Quantum bond vibrations in a C₁₄H₁₂ skeleton with one six-membered ring and one seven-membered ring

In a Su–Schrieffer–Heeger model without Coulomb terms, 14 π electrons in all, each of spin ½, move on 14 carbon atoms, bonded along 1–2–3–4–5–6–7–8–2, 4–9–10–11–12–13–14–9. The one-electron matrix h has −t on each of the 15 bonds, and each t is the coordinate of its own untruncated oscillator, with the potential (t − 1)²/κ and the quantum ω. In units of an unstrained bond's hopping, κ = 0.8 and ω = 0.1. Enclose the ground energy E, counted from the free oscillators' zero-point energy.

Bounds are rounded outwards (lower ones down, upper ones up), and both terms of a bond's energy are rounded so as to lower it. The tables' gaps come from the printed numbers.

At t = 1, det(x + h) = (x − 1)(x + 1)(x¹² − 14x¹⁰ + 72x⁸ − 167x⁶ − 2x⁵ + 171x⁴ + 10x³ − 63x² − 8x + 4). The occupied Hückel levels are −2.294, −1.967, −1.501, −1.383, −1.000, −0.843, −0.208, which give −18.392. A Lewis structure that doubles 1–2, 3–4, 5–6, 7–8, 9–14, 10–11, 12–13, at t = 1.8, gives E ≤ −7·2.8 = −19.6.

At any geometry the electrons' energy is at least −tr|X|, with X = h − μ, and tr|X| ≤ tr(A + XA⁻¹X)/2 for every matrix A > 0. That is quadratic in the t's, so H lies above a set of softened harmonic oscillators. For μ = 0 and a diagonal A, each atom adds −A/2. A bond gains −ct², with c the mean of 1/A on its two atoms, and its ground energy is −c/(1 − κc) + (ω/2)(√(1 − κc) − 1).
A = 2.3, as in McClelland's bound, gives E ≥ −14·1.15 − 15(0.6667 + 0.0097) = −26.246. Better, take A = 1.7 on the one atom with one bond, 2.2 on the ten atoms with two bonds and 2.6 on the three atoms with three bonds:
one bond of type 1–3: c = 215/442, 1 − κc = 135/221, energy −0.7963 − 0.011
seven bonds of type 2–2: c = 5/11, 1 − κc = 7/11, energy −0.7143 − 0.0102
six bonds of type 2–3: c = 60/143, 1 − κc = 95/143, energy −0.6316 − 0.0093
one bond of type 3–3: c = 5/13, 1 − κc = 9/13, energy −0.5556 − 0.0084
So E ≥ −(1·1.7 + 10·2.2 + 3·2.6)/2 − 1·0.8073 − 7·0.7245 − 6·0.6409 − 1·0.564 = −26.0382.

From above, relaxing the bonds to t = 1 + κp, with p the bond order, moves the levels to −3.34, −2.95, −2.20, −2.10, −1.54, −1.34, −0.53, at an elastic cost of 4.862. From the unrounded levels, that determinant gives E ≤ −23.160, and mixing in states with one phonon and one electron–hole pair gives E ≤ −23.209 (30 ms). The unrounded levels' HOMO–LUMO gap goes from 0.629 to 1.353. The tables give upper minus lower bound relative to the upper bound's gain over Hückel, here 4.817. The choice A = |X|, with μ at the Fermi level, makes the inequality exact at one geometry. At the relaxed one its diagonal is 1.44, 2.37, 1.81, 2.25, 1.92, 1.96, 1.99, 1.89, 2.30, 1.99, 2.05, 2.02, 2.05, 1.99. The first two rows are worked above, and each later bound is a separate certificate with a full matrix A.
A | E ≥ | gap
a number | −26.246 | 63%
by number of bonds | −26.0382 | 59%
|X| with every t ≈ 1.49 | −26.252 | 63%
|X| at the relaxed geometry | −23.391 | 3.8%
optimized (70 ms) | −23.386 | 3.7%

At the relaxed geometry the comparison potential touches the true one and is convex, so for classical nuclei that geometry is the global minimum (to 10⁻⁶ in energy). The optimized A leaves frequencies of 0.51, 0.54, 0.57, 0.65, 0.68, 0.68, 0.69, 0.72, 0.73, 0.77, 0.78, 0.79, 0.80, 0.82, 0.83 times ω. Against the determinant it loses 0.226, 1.3% of that in the potential's minimum and 98.7% in zero-point energy, while the phonon admixture gains 0.049. Uncertified:
bonds | Hückel p | relaxed t | mean t in the lower bound
1–2 | 0.75 | 1.68 | 1.66
2–3 | 0.46 | 1.30 | 1.31
2–8 | 0.45 | 1.29 | 1.29
3–4 | 0.71 | 1.64 | 1.62
4–5 | 0.49 | 1.32 | 1.33
4–9 | 0.38 | 1.26 | 1.27
5–6 | 0.75 | 1.67 | 1.65
6–7 | 0.53 | 1.33 | 1.35
7–8 | 0.77 | 1.68 | 1.67
9–10, 9–14 | 0.61 | 1.50 | 1.50
10–11, 13–14 | 0.68 | 1.54 | 1.54
11–12, 12–13 | 0.66 | 1.53 | 1.52

one change | range of relaxed t | E ≥, relaxed A | E ≥, optimized A | E ≤ | gap
ω = 0.03 | as above | −23.230 | −23.229 | −23.175 | 1.1%
ω = 0.3 | as above | −23.851 | −23.822 | −23.295 | 11%
ω = 0.5 | as above | −24.312 | −24.239 | −23.370 | 17%
ω = 1 | as above | −25.463 | −25.220 | −23.522 | 33%
κ = 0.1 | 1.04 to 1.08 | −19.017 | −19.017 | −18.987 | 5.0%
κ = 0.2 | 1.07 to 1.16 | −19.641 | −19.640 | −19.583 | 4.8%
κ = 0.3 | 1.11 to 1.24 | −20.265 | −20.263 | −20.182 | 4.5%
κ = 1.2 | 1.36 to 2.06 | −25.911 | −25.906 | −25.674 | 3.2%
κ = 1.5 | 1.43 to 2.36 | −27.816 | −27.810 | −27.546 | 2.9%